Stability against breakup of charges (+3, −2, +3, −2) of masses (10, 2, 1, 1) in a plane

Four point charges move in a continuous plane, with H = Σ pᵢ²/2mᵢ + Σᵢ<ⱼ qᵢqⱼ/rᵢⱼ and ħ = 1. Particles 1 to 4 have charges +3, −2, +3, −2 and masses 10, 2, 1, 1. E is the bottom of the spectrum, at zero total momentum. Labels such as 12 name groups of particles. Is there a bound state, and by how much?

All bounds are rounded outwards (lower ones down, upper ones up). Percentages come from the printed numbers and, except the first trial function's, are rounded down.

By the HVZ theorem the continuum starts at the lowest breakup into two fragments. A trial energy proves binding only against lower bounds on those. A fragment with no attraction counts as 0, and a pair with attraction −g/r and ν = 1/mᵢ + 1/mⱼ has −2g²/ν. Triples are bounded below by a verified local energy (Barta) or by their pairs. Upper bounds come from Gaussians or from their own breakups. Rounded outwards:
12: g = 6, ν = 0.6, energy −120
14: g = 6, ν = 1.1, energy [−65.455, −65.454]
23: g = 6, ν = 1.5, energy −48
34: g = 6, ν = 2, energy −36
123: [−120.198, −120.000], not shown to be below its pair 12
124: [−133.446, −132.884], at least 10% below its pair 12
134: [−65.558, −65.454], not shown to be below its pair 14
234: [−58.795, −58.435], at least 21% below its pair 23

The breakups are:
fragments | their charges | energy
12 + 34 | +1, +1 | −156
124 + 3 | −1, +3 | [−133.446, −132.884]
123 + 4 | +4, −2 | [−120.198, −120.000]
14 + 23 | +1, +1 | [−113.455, −113.454]
134 + 2 | +4, −2 | [−65.558, −65.454]
234 + 1 | −1, +3 | [−58.795, −58.435]
13 + 24 | +6, −4 | 0
The lowest is 12 + 34.

A first trial function is exp(−Σ aᵢⱼrᵢⱼ²), with a₁₂ = 160, a₁₄ = 0.31, a₂₃ = 0.17, a₃₄ = 14 and the rest zero. Its kinetic energy is Σaν ≈ (160 × 0.6 + 0.31 × 1.1 + 0.17 × 1.5 + 14 × 2) ≈ 124.6. Each ⟨1/r⟩ is √(2π/Ω), where Ω is the pair's resistance in a network of conductances aᵢⱼ: Ω₁₂ = 0.006246, Ω₁₃ = 2.114, Ω₁₄ = 2.093, Ω₂₃ = 2.115, Ω₂₄ = 2.095, Ω₃₄ = 0.07087. The potential energy is −6 × 31.72 + 9 × 1.724 − 6 × 1.733 − 6 × 1.724 + 4 × 1.732 − 6 × 9.416 ≈ −245.1. The total, about −120.5, is 23% short of −156.000.

Sums of such Gaussians, with every aᵢⱼ locally optimized as a random search adds terms, under a growing cap on their widths, give in ball arithmetic the upper bounds U. Margins are relative, and rounded down.
Gaussians | U | margin below −156.000 | seconds
1 | −121.6 | −22.1% | 0.04
3 | −147.0 | −5.77% | 0.2
8 | −154.5 | −0.962% | 0.4
20 | −155.598 | −0.258% | 1.1
60 | −155.822 | −0.115% | 2.4
200 | −155.945 | −0.0353% | 10

The best U stays 0.055 above the fragments' upper bound, with ⟨r₂₃⟩ = 23 in the last trial state. So no binding is found, though these bounds don't exclude it. A separate splitting of H into triples gives E ≥ −168.78, so the binding energy is at most 12.8.